Spectral gap of a quantum graph with 13 vertices and 16 wires

The wires are AB, AC, AH, BC, BD, CF, DE, DK, EF, EG, FJ, GH, GI, GJ, JM of length 1; HL of length 3. The Hamiltonian is −d²/dx², with ψ continuous and outgoing slopes that add up to zero at each vertex, so λ₁ = 0. Bound the gap λ₂. Then enclose the next levels.

Bounds are rounded outwards (lower ones down, upper ones up). Percentages and ratios come from the printed bounds.

Cutting DK, GI, HL or JM disconnects the graph, so rearrangement compares it only with an interval of the same length 18 (Nicaise): λ₂ ≥ π²/324 ≥ 0.0304.

From above, take ψ linear on each wire, with A = 0, B = −1, C = −1, D = −2, E = −2, F = −2, G = −1, H = 2, I = −1, J = −2, K = −2, L = 10, M = −2.

wire | ℓ | ∫ψ′² | ∫ψ | ∫ψ²
AB | 1 | 1 | −1/2 | 1/3
AC | 1 | 1 | −1/2 | 1/3
AH | 1 | 4 | 1 | 4/3
BC | 1 | 0 | −1 | 1
BD | 1 | 1 | −3/2 | 7/3
CF | 1 | 1 | −3/2 | 7/3
DE | 1 | 0 | −2 | 4
DK | 1 | 0 | −2 | 4
EF | 1 | 0 | −2 | 4
EG | 1 | 1 | −3/2 | 7/3
FJ | 1 | 0 | −2 | 4
GH | 1 | 9 | 1/2 | 1
GI | 1 | 0 | −1 | 1
GJ | 1 | 1 | −3/2 | 7/3
HL | 3 | 64/3 | 18 | 124
JM | 1 | 0 | −2 | 4
all | 18 | 121/3 | 1/2 | 475/3

With its mean removed, λ₂ ≤ (121/3)/(475/3 − (1/2)²/18) = 2904/11399 ≤ 0.2548.

On all such functions, ∫ψ′² − 0.24∫ψ² has the diagonal (2.76, 2.76, 2.76, 2.76, 2.76, 2.76, 3.68, 1.933, 0.92, 2.76, 0.92, 0.09333, 0.92) and the off-diagonals −1.04 for ℓ = 1 and −0.4533 for ℓ = 3. Of its pivots 2.76, 2.37, 1.50, 2.04, 2.23, 1.23, 2.91, 0.025, −10.4, 7.76, 0.799, 0.035, 0.248, one is negative, so these functions' gap exceeds 0.24. The rest of a general ψ vanishes at the vertices, adds its energy without a cross term, and costs at least π²/9. By Cauchy–Schwarz, 1/λ₂ ≤ 1/0.24 + 9/π², so λ₂ ≥ 0.1969. Dividing the wires into equal elements, the same two arguments give:

length | nodes | lower | upper | width/upper | time
1 | 15 | 0.2175 | 0.2225 | 2.2% | 1 ms
1/2 | 33 | 0.2181 | 0.2195 | 0.64% | 2 ms
1/4 | 69 | 0.21835 | 0.21866 | 0.14% | 3 ms
1/8 | 141 | 0.218394 | 0.218471 | 0.035% | 10 ms

On a wire of length ℓ, a solution of energy k² is fixed by its end values, which allows an exact count. The number of levels below k² is Σ⌊kℓ/π⌋ plus the number of negative Gaussian pivots of the vertex matrix with diagonal Σ cot kℓ and off-diagonals −1/sin kℓ.

Here every kℓ is below π, so only the pivots count.

k | pivots, A to M | count
0.46734 | 5.95, 5.12, 3.30, 4.45, 4.84, 2.81, 6.38, 0.404, −1.48, 26.2, 1.83, 0.055, 0.00018 | 1
0.46735 | 5.94, 5.12, 3.30, 4.45, 4.84, 2.81, 6.38, 0.404, −1.48, 26.2, 1.83, 0.055, −0.00082 | 2

The count alone gives 0.2184066 ≤ λ₂ ≤ 0.2184161, and its lower bound is 7.2 times the first one.

The same count encloses the next levels, here beside Friedlander's lower bound (nπ/36)² and the levels ((n − 1)π/18)² of an interval, which are no bound in general.

n | Friedlander | interval | lower | upper
3 | 0.0685 | 0.122 | 0.5166 | 0.5167
4 | 0.121 | 0.274 | 0.8439 | 0.8441
5 | 0.190 | 0.487 | 1.013 | 1.014
6 | 0.274 | 0.762 | 1.545 | 1.546
7 | 0.373 | 1.10 | 1.851 | 1.852
8 | 0.487 | 1.49 | 2.818 | 2.819
9 | 0.616 | 1.95 | 3.044 | 3.045
10 | 0.761 | 2.47 | 3.973 | 3.974
11 | 0.921 | 3.05 | 4.327 | 4.329
12 | 1.09 | 3.69 | 4.666 | 4.667